Six protons in the 0g9/2 shell with a quadrupole force: bounds on the ground state

Six protons occupy one j = 9/2 orbit, a finite basis of 10 states. In MeV,
H = −n₀ − 0.65 n₂ − 0.02 n₄ + 0.48 n₆ + 0.18 n₈,
where n_J counts the pairs of angular momentum J = 0, 2, …, 8. The pair energies are those of a pure quadrupole–quadrupole attraction, rounded. Bound E, the lowest of the 18 levels with any total spin I.

Bounds are rounded outwards (lower ones down, upper ones up), and the certificate's collected terms down. Gaps and percentages come from the printed numbers.

⟨H⟩ depends only on the mean n_J ≥ 0, so minimizing it under any conditions that every state obeys bounds E from below. There are 6·5/2 = 15 pairs, so E ≥ 15·(−1) = −15. That minimum has n₀ = 15.

The square of the rank-k multipole operator (k = 1, …, 9) can't be negative. Recoupled into pairs, it is G_k = 6 + 2 Σ R_k(J) n_J ≥ 0, with R_k(J) = −10{9/2 9/2 J; 9/2 9/2 k} (a 6j symbol). The four holes form pairs too. In a channel of w = 2J + 1 states, reordering the operators counts h_J = n_J + w(1 − 2·6/10) ≥ 0 of them, so n₀ ≥ 1/5, n₂ ≥ 1, n₄ ≥ 9/5, n₆ ≥ 13/5 and n₈ ≥ 17/5. With v particles unpaired (the seniority), the quasi-spin Casimir gives n₀ = (6 − v)(6 − v)/20. The levels divide into 1 with v = 0, 4 with v = 2 and 13 with v = 4, so n₀ ≤ 9/5.

Of these 15 inequalities the minimum violates ten. Each step imposes the violated one that raises the bound most. Only the closest runners-up are named, and bounds come from the unrounded minima.
1. G₉ = 6 − (4862 n₀ + 2652 n₂ + 612 n₄ + 51 n₆ + n₈)/2431 is −24 there. Imposing G₉ ≥ 0 gives E ≥ −1.97, at n₂ = 53/20 and n₄ = 247/20. In its place, G₁ (which was −24) would give −5.27, G₃ (which was −24) would give −7.89 and n₀ ≤ 9/5 would give −10.38.
2. Imposing n₆ ≥ 13/5 gives E ≥ −1.12, at n₂ = 3.365, n₄ = 9.035 and n₆ = 13/5. In its place, G₄ (which was −4.0) would give −1.46, G₁ (which was −13) would give −1.90 and n₀ ≥ 1/5 would give −1.91.
3. G₁ = 6 − (198 n₀ + 174 n₂ + 118 n₄ + 30 n₆ − 90 n₈)/99 is −11.5 there. Imposing G₁ ≥ 0 gives E ≥ −1.06, at n₂ ≈ 5.14, n₄ ≈ 1.32, n₆ = 13/5 and n₈ ≈ 5.94. In its place, n₀ ≥ 1/5 would give −1.06.
4. G₃ = 6 − (858 n₀ + 299 n₂ − 347 n₄ − 160 n₆ + 420 n₈)/429 is −1.36 there. Imposing G₃ ≥ 0 gives E ≥ −0.66, at n₂ ≈ 4.46, n₄ ≈ 2.19, n₆ = 13/5 and n₈ ≈ 5.75. In its place, n₄ ≥ 9/5 would give −0.94.
5. Imposing n₀ ≥ 1/5 gives E ≥ −0.64, at n₀ = 1/5, n₂ ≈ 4.106, n₄ ≈ 2.358, n₆ = 13/5 and n₈ ≈ 5.736.
Now all 15 hold, and G₉ is no longer tight. For a certificate, subtract the conditions with rounded multipliers, collect terms, and give all 15 pairs the lowest coefficient:
H ≥ H − 0.322 h₆ − 0.342 G₁ − 0.29 G₃ − 0.111 h₀
≥ −2.9326 + 0.1530 n₀ + 0.1532 n₂ + 0.1530 n₄ + 0.1534 n₆ + 0.1530 n₈
≥ −2.9326 + 15·0.1530 ≥ −0.64.
Leaving out one group at a time, the linear program falls to −3.49 without the odd-rank G_k and to −1.16 without the hole pairs, and can spare seniority or the even-rank G_k.

Trial states in this sector bound E from above. The one of seniority 0, with n_J ≈ 1.80, 1.50, 2.70, 3.90, 5.10, gives E ≤ −0.03. The best vector in 18 determinants (7 ms), with n_J ≈ 1.70, 1.33, 3.53, 3.06, 5.37, gives E ≤ −0.1996. The best vector's excess of 0.4404 MeV over −0.64 comes from the certificate's terms (multiplier times value in the unrounded state), led by 0.111·1.50 for h₀ (38%), 0.322·0.464 for h₆ (34%) and 0.29·0.413 for G₃ (27%). The other 1% is rounding and smaller terms.

For O of the form a†a†a† (T1) or a†a†a (T2), the three-body terms of O†O + OO† ≥ 0 cancel, which leaves 22 matrix conditions on the n_J, of size ≤ 5. Step 5 violates ten, above all T2 at rank 15/2. That one implies −159 n₀ − 102 n₂ + 106 n₄ + 88 n₆ − 36 n₈ ≥ 0, where step 5 has −178, and this cut alone gives −0.47. With all 22, a minimum (uncertified) has n_J ≈ 1.71, 1.33, 3.52, 3.07, 5.37.
conditions | E ≥ | gap | time
sum rules | −15.00 | 812% | <1 ms
linear program | −0.64 | 24% | 1 ms
+ T1 | −0.38 | 9.9% | 20 ms
+ T2 | −0.2022 | 0.14% | 30 ms
Gaps to the upper bound are shares of the 1.8229 MeV of binding below 1.6233, the mean energy of all states. So −0.2022 ≤ E ≤ −0.1996 MeV, with the lower bound from the T2 row, whose own certificate isn't printed.

At fixed I, Σ J(J + 1) n_J is fixed too, and each spin gets its own two lower bounds and upper bound. Here are eight of them.
I | levels | linear program | + T1, T2 | E ≤
0 | 2 | −0.64 | −0.21 | −0.19
2 | 2 | −0.56 | −0.05 | 0.11
3 | 1 | −0.47 | 0.11 | 2.09
4 | 3 | −0.36 | 0.13 | 0.41
5 | 1 | −0.23 | 0.31 | 1.46
6 | 3 | −0.06 | 0.49 | 0.74
7 | 1 | 0.13 | 0.72 | 1.27
8 | 2 | 0.35 | 0.98 | 1.16
The ground state lies at or below −0.19. Run on all 11 possible spins, listed or not, the linear program leaves I ≤ 5 for it, the least bound among the rest being −0.06 at I = 6. Adding T1 and T2 proves that I = 0, the least bound among the rest being −0.05 at I = 2.